The dipole moment μ_z of BeB from density matrices under an energy cap

BeB has a bond of 1.96 Å, with z pointing from Be to B. Ĥ is the Coulomb Hamiltonian of 5 electrons (4 more are frozen) in 8 orbitals: 3σ² 4σ² 1π¹ of Hartree–Fock (ROHF) in cc-pVTZ, and the 5 virtual combinations closest to the ANO-RCC-MB space. Its rounded integrals define a finite-basis problem, not the continuum one. Energies are in mEh, with totals counted from E(ROHF) = −39.094 Eh. The spin-averaged Fock levels are 3σ −557 (67% on B), 4σ −285 (51% on Be), 1π −103/31, 5σ 16 (60% on Be), 2π 150/185 and 6σ 429 (55% on Be). Percentages are uncertified weights of orbitals on atoms and, below, of vectors in excitations i → a of the ROHF determinant (only the largest are listed).

ψ is the lowest of 252 ²B₁ states (in C₂v), and A is the dipole moment μ_z, Σqz over all charges q, about the centre of nuclear charge (in D). Operators are projected on these states. Enclose ⟨A⟩ in ψ by semidefinite programs over the 352 elements of the spin-averaged one- and two-electron density matrices, given the electron number N, the spin S and an upper bound U on the energy. Only the mean of S² is imposed, which is weaker than working in the state of largest S_z. Bounds are rounded outwards. Widths are taken from the printed bounds; other table entries, intermediate steps and diagnostics use unrounded values.

The one-electron matrix of A has the rounded eigenvalues −7.38, −4.35, −4.06, −2.18, 2.89, 5.27, 5.51, 9.34, and the frozen electrons add 2.10. Filling the unrounded ones from either end with 3 up spins and 2 down spins gives A₋ = −25.5 ≤ A ≤ A₊ = 37.1. Shell by shell, ROHF gives 2.097 (frozen electrons) − 2×1.857 (3σ) + 2×1.013 (4σ) − 2.442 (1π) ≈ −2.03. Every state has ⟨O†O⟩ ≥ 0 for O ~ aa (D), a†a† (Q) and a†a (G), and ⟨O†O + OO†⟩ ≥ 0 for aaa (T1) and a†aa (T2). For O ~ a†a that keep its spin and spatial symmetry, the eigenstate ψ also obeys 8 Brillouin equations ⟨[Ĥ, O]⟩ = 0 (B) and, being the lowest, stability, ⟨[O†, [Ĥ, O]]⟩ ≥ 0 (St). So ⟨A⟩ lies between the extremes of A over all density matrices that pass these tests and have ⟨Ĥ⟩ ≤ U; no gap is needed. With U = −94.54, from full CI, verified dual solutions give these intervals, whose widths are in units of 1.33, the distance from ROHF's −2.03 to the uncertified true −0.70:
conditions | largest block | seconds | energy ≥ | ⟨A⟩ | width
D and occupations ≤ 2 | 16 | 0.50 | −757 | [−19.5, 22.1] | 31
DQ | 16 | 0.56 | −483 | [−11.2, 14.4] | 19
DQG | 24 | 1.2 | −127 | [−5.3, 4.4] | 7.3
DQG + B | 24 | 1.2 | −127 | [−2.8, 2.6] | 4.1
DQG + T1 + T2 | 160 | 24 | −109 | [−3.7, 2.7] | 4.8
DQG + T1 + T2 + B | 160 | 22 | −109 | [−1.9, 1.3] | 2.4

B removes 44% of the DQG width. It cannot raise the energy bound, since the relaxed set is closed under orbital rotations. T1 and T2 take the distance from that bound to U from 32.46 to 14.46, for which a square-root law predicts a width of 9.7×√(14.46/32.46) ≈ 6.5; it is 6.4. Keeping occupations between 0 and 2, DQG + B gives [−5.2, 5.0] without D, [−3.2, 2.9] without Q and [−8.0, 11.2] without G.

On states of this N and S, with the squares O†O sorted by O's spin, the DQG certificates read, with rounded multipliers, A + 5.3 ⪰ 0.0802(U − Ĥ) + squares, whose mean in ψ includes 50% from singlet G, 18% from triplet G and 13% from singlet D; and 4.4 − A ⪰ 0.0717(U − Ĥ) + squares, whose mean in ψ includes 61% from singlet G, 16% from triplet G and 14% from singlet D. DQG's extreme one-electron density matrices (uncertified) differ most in:
element | of A | at the minimum | in ψ | at the maximum
4σ–5σ | 6.22 | −0.311 | 0.019 | 0.224
1π (one orbital) | −2.44 | 0.731 | 0.975 | 0.394
5σ | 2.81 | 0.220 | 0.264 | 0.489
3σ–6σ | 0.45 | 0.022 | −0.017 | −0.057
The minimum has |⟨[Ĥ, O]⟩| = 220 for the rotation of 4σ into 5σ, and a violated doublet T2 condition, led by a†(4σ) a(1π) a(3σ). The maximum has |⟨[Ĥ, O]⟩| = 220 for the rotation of 4σ into 5σ, and a violated doublet T2 condition, led by a†(3σ) a(5σ) a(4σ).

Looser caps give these intervals, beside the extremes over genuine states under the same cap:
cap U | all ²B₁ states (uncertified) | DQG | DQG + B | DQG + B + St
none | – | [−25.5, 37.1] | [−20.6, 35.4] | [−10.8, 18.0]
0 (ROHF) | [−9.5, 7.5] | [−10.5, 9.1] | [−5.8, 6.3] | [−5.8, 6.3]
−87.0 (CISD) | [−3.0, 1.5] | [−5.9, 4.9] | [−3.1, 3.0] | [−3.1, 3.0]
−94.54 (full CI) | [−0.76, −0.64] | [−5.3, 4.4] | [−2.8, 2.6] | [−2.8, 2.6]

Under the ROHF cap, DQG + B gives a narrower interval than perfect knowledge of which density matrices belong to states would. With no cap, B and St leave 46% of DQG's interval, and B alone 89%. The ROHF value, −2.03, is first excluded by DQG + T1 + T2 + B, and that proves that correlation in this space raises ⟨A⟩ by 0.1 to 3.4 D. The sign of ⟨A⟩ is left open.